Lehmann's bounds on two ³E″ levels of He₆¹⁰⁺ (triangular prism, R = 1.25 bohr)

Two electrons move in the continuum around fixed nuclei: a right triangular prism with every edge R has He(1), He(2) and He(3) at its base, and He(4), He(5) and He(6) above them in that order, where R = 1.25. In atomic units Ĥ = h₁ + h₂ + 1/r₁₂, with h = −∇²/2 − 2/r_He(1) − 2/r_He(2) − 2/r_He(3) − 2/r_He(4) − 2/r_He(5) − 2/r_He(6). Energies omit the nuclear repulsion, 9·4/1.25 + 6·4/1.7678 ≈ 42.376. The point group is D3h, with He(1) at (0.72, 0, −0.63) and the others placed by symmetry. In the sector ³E″ (transforming like xz), the levels are E₀ ≤ E₁ ≤ …, with each multiplet counted once. Enclose the lowest few together.

Energy bounds are rounded outwards (lower ones and ρ down, upper ones up), and certified gaps are rounded up. The height above E₀ and its percentage come from the printed bounds.

The states of h below −3.96 are counted by the eigenvalues above 1 of its Birman–Schwinger kernel. Expanding that in 1710 Sturmians, with a bound on the rest, shows that eigenvalue number 21 is at most 0.986, so there are only 20: 4×a₁′ + 3×a₂″ + 4×e′ + 2×e″ + a₂′. Gaussian orbitals |i⟩ approximate those, and 2×a₁′ + e′ more allow for correlation. Bounds on their residuals prove h ≥ Σ eᵢ|i⟩⟨i| − 3.96(1 − P), where P projects on all 24. These are the main ones used below, with their radius about the centre of charge and their e:

orbital | √⟨r²⟩ | e
1a₁′ | 0.879 | −10.656
1a₂″ | 1.05 | −9.099
1e′ | 1.07 | −8.679
1e″ | 1.20 | −7.262
2e′ | 1.4 | −5.897
2a₂″ | 1.9 | −4.886
3e′ | 1.9 | −4.697
2e″ | 1.7 | −4.482

Without repulsion a configuration has its bare energy, the sum of its e. A state with an electron outside P is only known to lie above −10.656 − 3.96 = −14.616, a ceiling on every bound from these orbitals. Bazley's projection restores part of the repulsion: by Cauchy–Schwarz, 1/r₁₂ is at least the operator that is (Q r₁₂ Q)⁻¹ on a set Q of configurations and 0 elsewhere, so that replacement lowers every level.

Alone in Q, a configuration is lifted by 1/⟨r₁₂⟩, which is less than its true ⟨1/r₁₂⟩, while the others stay at their bare energies. The lowest few are:

sector | configuration | bare | ⟨r₁₂⟩ | bare + 1/⟨r₁₂⟩ | ⟨1/r₁₂⟩
³E″ | 1a₁′ 1e″ | −10.656 − 7.262 = −17.918 | 1.419 | −17.21 | 0.796
³E″ | 1a₂″ 1e′ | −9.099 − 8.679 = −17.778 | 1.433 | −17.08 | 0.786
³E″ | 1e′ 1e″ | −8.679 − 7.262 = −15.941 | 1.721 | −15.36 | 0.650
³E″ | 1a₁′ 2e″ | −10.656 − 4.482 = −15.138 | 1.801 | −14.58 | 0.647
³E″ | 1a₂″ 2e′ | −9.099 − 5.897 = −14.996 | 1.628 | −14.38 | 0.711
³E″ | 1a₂″ 3e′ | −9.099 − 4.697 = −13.796 | 2.079 | −13.31 | 0.571
³E″ | 1e′ 2a₂″ | −8.679 − 4.886 = −13.565 | 2.043 | −13.08 | 0.583

That projection supplies a ρ ≤ Eₙ. Take the lowest n Ritz functions ψ of K correlated Gaussians, with upper bounds λ and residuals r = (Ĥ − λ)ψ. If their matrix of (Ĥ − x)(Ĥ − ρ) has k negative eigenvalues, then at least k levels lie between x and ρ, so Eₙ₋ₖ > x. That is Lehmann's bound. Even with half its kinetic energy, h is certified to stay above −13.2. So with T the electrons' kinetic energy and any s > 0, Ĥ + c ≥ (T + s)/2 for c = 26.4 + s/2. Dividing the product by Ĥ + c gives a weighted bound, in which (ρ + c)μ takes the place of ‖r‖² when x is near λ, for a certified μ ≥ 2⟨r|(T + s)⁻¹|r⟩. For comparison, "one by one" estimates the gap from applying that to single functions from the top down, each taking as its ρ the better of the result for the level above and Bazley's bound on it.

³E″ has 6·2 (a₁′⊗e″) + 3·5 (a₂″⊗e′) + 5·2 (e′⊗e″) + 2·1 (e″⊗a₂′) = 39 configurations. With Q made from the lowest orbitals:

orbitals | size of Q | E₀ ≥ | E₁ ≥ | E₂ ≥
4 | 1 | −17.918 | −17.081 | −15.941
6 | 3 | −17.214 | −17.074 | −15.353
8 | 5 | −17.206 | −17.061 | −15.352
13 | 12 | −17.203 | −17.040 | −15.344
20 | 30 | −17.188 | −17.036 | −15.333
21 | 32 | −17.187 | −17.035 | −15.333
24 | 39 | −17.187 | −17.031 | −15.331

Take n = 2, ρ = −15.331, s = 5 and c = 28.9. In brackets is each Ritz value's gap to its weighted lower bound, with both rounded outwards:

K | λ₀ | λ₁ | seconds
4 | −16.952 (2.034) | −16.824 (2.029) | 0.4
8 | −17.080 (0.734) | −16.950 (0.642) | 1.1
16 | −17.120 (0.300) | −16.981 (0.272) | 3.6
32 | −17.136 (0.067) | −16.993 (0.072) | 12
64 | −17.139 (0.014) | −16.997 (0.014) | 45
128 | −17.1402 (0.0021) | −16.9980 (0.0023) | 190

At K = 128, the certified gaps compare with the estimates from the matrix's diagonal alone:

level | ‖r‖²/(ρ − λ) | unweighted gap | μ(ρ + c)/(ρ − λ) | weighted gap | one by one
E₀ | 0.639/1.8092 ≈ 0.35 | 0.36 | 0.000267·13.569/1.8092 ≈ 0.0020 | 0.0021 | 0.023
E₁ | 0.542/1.6670 ≈ 0.33 | 0.33 | 0.000262·13.569/1.6670 ≈ 0.0021 | 0.0023 | 0.0021

level | leading configurations (uncertified) | best enclosure | height above E₀
E₀ | 1a₁′ 1e″ 95% | [−17.1423, −17.1402] | —
E₁ | 1a₂″ 1e′ 95% | [−17.0003, −16.9980] | [0.1399, 0.1443] (±1.5%)